Casimir bounds for Mn₆Cu₃ as a 9-site fragment of the honeycomb lattice

Sites 1…6 are Mn²⁺ (s = 5/2); sites 7, 8, 9 are Cu²⁺ (s = 1/2). H = Σ J Sᵢ·Sⱼ over 9 bonds (model values, cm⁻¹):
J = 20 on 5–7, 6–8, 7–8, 8–9
J = 1 on 1–2, 1–4, 3–4, 3–5, 4–6
Bound E₀, the lowest of its 373,248 energies, by splitting H into solvable pieces.

Bounds, including those in the coupled state's steps, are rounded outwards (lower ones down, upper ones up). Gaps, the slack and its shares come from the printed numbers.

If H is a sum of pieces, E₀ is at least the sum of their lowest eigenvalues. S(A) sums the spins on the sites A, so S(A)² = Σ s(s+1) + 2Σ Sᵢ·Sⱼ. Two such spins of sizes a and b, coupled to c (written a ⊗ b → c), have S(A)·S(B) = [c(c+1) − a(a+1) − b(b+1)]/2.

Minimizing each bond, E₀ ≥ −5×(5/2)×(5/2 + 1) − 2×20×(1/2)×(5/2 + 1) − 2×20×(1/2)×(1/2 + 1) = −143.75. That would need S₄·S(1,3,6) = −3×8.75 = −26.25, below its minimum −21.25.

A star is a site with some of its neighbours. A linear program shares the couplings among stars:
  S₄·S(1,3,6) ≥ −(5/2)×(15/2 + 1) = −21.25
  20 S₈·S(6,7,9) ≥ −20×(1/2)×(7/2 + 1) = −45
  S₅·S(3,7) ≥ −(5/2)×(3 + 1) = −10
  S₁·S₂ ≥ −(5/2)×(5/2 + 1) = −8.75
  19 S₅·S₇ ≥ −19×(1/2)×(5/2 + 1) = −33.25
Pairs in several pieces get their full J: 19 + 1 = 20 on 5–7. So E₀ ≥ −21.25 − 45 − 10 − 8.75 − 33.25 = −118.25.

Any state's mean energy bounds E₀ from above. A collinear state with 2, 4, 5, 8 down satisfies every bond and gives −2×25 − 5×6.25 − 2×5 = −91.25. In a coupled state Sᵢ acts as gᵢS(A) (projection theorem), with g = 1 at first. Joining A to B adds the energy K times the product S(A)·S(B), where K = Σ J gᵢgⱼ over the bonds between them:
  Align S(2,4) to 5: g = 1/2.
  Align S(6,9) to 3: g = 1/6 for s = 1/2 and 5/6 for s = 5/2.
  S₅ with S₇, 5/2 ⊗ 1/2 → 2: product (6 − 8.75 − 0.75)/2 = −1.75, K = 20, energy −35; g scales by (8.75 − 1.75)/6 = 7/6 and −1/6.
  S(6,9) with S₈, 3 ⊗ 1/2 → 5/2: product (8.75 − 12 − 0.75)/2 = −2, K = 20×(5/6) + 20×(1/6) = 20, energy −40; g scales by (12 − 2)/8.75 = 8/7 and −1/7.
  S₃ with S(6,8,9), 5/2 ⊗ 5/2 → 5: product (30 − 8.75 − 8.75)/2 = 6.25, K = 0, energy 0; g scales by 1/2 and 1/2.
  S(3,6,8,9) with S(5,7), 5 ⊗ 2 → 3: product (12 − 30 − 6)/2 = −12, K = 1×(1/2)×(7/6) + 20×(−1/6)×(−1/14) = 23/28, energy −69/7; g scales by (30 − 12)/12 = 3/2 and −1/2.
  S₁ with S(3,5…9), 5/2 ⊗ 3 → 11/2: product (35.75 − 8.75 − 12)/2 = 7.5, K = 0, energy 0; g scales by (8.75 + 7.5)/35.75 = 5/11 and 6/11.
  S(1,3,5…9) with S(2,4), 11/2 ⊗ 5 → 1/2: product (0.75 − 35.75 − 30)/2 = −32.5, K = 2×1×(5/11)×(1/2) + 1×(9/22)×(1/2) + 1×(30/77)×(1/2) = 263/308, energy < −27.75.
So E₀ ≤ −35 − 40 − 69/7 − 27.75 < −112.60, with S = 1/2.

method | certified E₀ | relative gap to −114.377
9 bonds | ≥ −143.75 | 26%
+ 13 stars | ≥ −118.25 | 3.4%
+ mixtures of S(A)², S(B)², S(A)·S(B) (0.6 s) | ≥ −118.25 | 3.4%
SDP, ⟨O†O⟩ ≥ 0 for O linear in the spins (36 moments, <0.1 s) | ≥ −176.22 | 54%
SDP, O quadratic (597 moments, 0.2 s) | ≥ −114.477 | 0.087%
collinear | ≤ −91.25 | 20%
coupled | ≤ −112.60 | 1.6%
matrix-product state (42 multiplets kept, S = 1/2, 0.5 s) | ≤ −114.377 | 0

Uncertified ⟨Sᵢ·Sⱼ⟩ in the matrix-product state (coupled state in brackets): −7.96 (−7.39) on 1–2, −6.62 (−7.39) on 1–4, −6.94 (−6.65) on 3–4, −7.39 (−7.00) on 3–5, −7.03 (−6.33) on 4–6, −1.73 (−1.75) on 5–7, −1.64 (−1.67) on 6–8, −0.22 (−0.14) on 7–8, −0.33 (−0.33) on 8–9. The last split's slack, −114.377 + 118.25 = 3.873, divides among its pieces by how far their means in that state (from unrounded correlations) exceed their minima:
piece | mean | minimum | share
20 S₈·S(6,7,9) | −43.92 | −45 | 28%
S₅·S(3,7) | −9.12 | −10 | 23%
S₁·S₂ | −7.96 | −8.75 | 20%
S₄·S(1,3,6) | −20.58 | −21.25 | 17%
19 S₅·S₇ | −32.80 | −33.25 | 12%